Ground state of 8 particles with the inverse-cube repulsion 1/r³ on a prolate spheroid

8 identical classical particles lie on the spheroid ρ² + (z/1.5)² = 1 (ρ is the distance from the z axis). Each of the 28 pairs adds v = 1/r³, with r the straight-line distance. Enclose the lowest energy E₀ over all configurations.

Bounds are rounded outwards (lower ones down, upper ones up). Gaps come from the printed bounds.

The tangent in r² at r = 2.27 gives v ≥ 0.21372 − 0.024887r² (rounded outwards). All points lie in a ball of squared radius 2.25, so Σ_pairs r² ≤ 144, and E₀ ≥ 2.40. A regular 8-gon at ρ = 1 has the distances 0.765, 1.414, 1.848, 2. Unrounded, they give v = 2.23, 0.354, 0.159, 0.125, so E₀ ≤ 22.5.

The best of 600 numerical descents (point group D3d), with its particles grouped by place on the meridian, and with distances and energies from the unrounded positions:
particles | ρ | z | azimuths φ (°) | nearest r | Σv within
1 | 0 | 1.5 | – | 1.328 | 0
3 | 0.93 | 0.552 | 0 120 240 | 1.328 | 0.71830
3 | 0.93 | −0.552 | 60 180 300 | 1.328 | 0.71830
1 | 0 | −1.5 | – | 1.328 | 0
Pairs between rows add 1.28178 (1 with 2), 0.26233 (1 with 3), 0.03704 (1 with 4), 2.29067 (2 with 3), 0.26233 (2 with 4), 1.28178 (3 with 4). The total, verified and rounded up, gives E₀ ≤ 6.8526.

Let K(x, x′) = Σ_m K_m(s, s′) cos m(φ − φ′), s being the place on the meridian. If each K_m is a positive semidefinite form in a few functions of s, then Σ_ij K, with i = j included, is a sum of squares. Subtracting it and sharing the one-body terms among the pairs gives E₀ ≥ 28 min [v − 2K(x, x′) + W(x) + W(x′)] with W = −K(x, x)/7. With functions adapted to the trial configuration above, a semidefinite program picks K at sampled positions, and the minimum is then bounded rigorously on small cells that cover all positions. Its dual, the relaxed optimum, is a pair distribution that no configuration need have. The table gives its (uncertified) particle count and mean z in zones cut midway between the rows above. Gaps are relative to 8a|v′(a)| = 10.2, with a = 1.33 the median nearest distance.
functions for m = 0, 1, … | relaxed optimum | lower bound | gap | seconds
4 1 | 0.05 at 1.32, 3.98 at 0.91, 3.95 at −0.93, 0.02 at −1.44 | 4.80 | 20% | 5.5
5 2 1 | 1.09 at 1.42, 3.03 at 0.38, 2.8 at −0.42, 1.08 at −1.41 | 6.130 | 7.1% | 5.1
6 4 3 2 | 0.91 at 1.48, 3.1 at 0.55, 3.08 at −0.56, 0.91 at −1.48 | 6.7760 | 0.75% | 5.1
8 6 5 4 3 1 | 0.96 at 1.42, 3.13 at 0.51, 2.99 at −0.56, 0.92 at −1.43 | 6.8223 | 0.30% | 5.1
11 9 8 7 5 4 3 2 | 0.99 at 1.42, 3.07 at 0.52, 2.94 at −0.55, 1 at −1.42 | 6.8379 | 0.14% | 6.4

Of the best kernel's gap of 0.0147 (with shares from unrounded values), 13% is the trial's Σ_ij K, led by m = 0 (10%). Passing from sampled positions to whole cells loses 20%, and the rest is pairs above the minimum.

The number n of particles with |z| < 1.5 cos(7π/32) ≈ 1.16 is 6 in the trial and 6.01 in the best kernel's relaxed optimum. Once n is fixed, pairs with two, one or no particles there can have separate minima. For n = 6 a new kernel gives 15 × 0.2442094 + 12 × 0.2442285 + 1 × 0.2442381 ≥ 6.8381. One more kernel is made for n = 0 to 5 together and one for n = 7 to 8 together (25 s in all), and each n takes the best bound from any kernel, the earlier ones included:
n | E, at least
0 to 3 | 6.8609
4 | 6.8533
5 | 6.8433
6 | 6.8381
7 | 6.8516
8 | 6.8532
Bounds above 6.8526 rule out all but n = 5 to 7 for a ground state. In all, 6.8381 ≤ E₀ ≤ 6.8526, a gap of 0.14% against the tangent's 44%.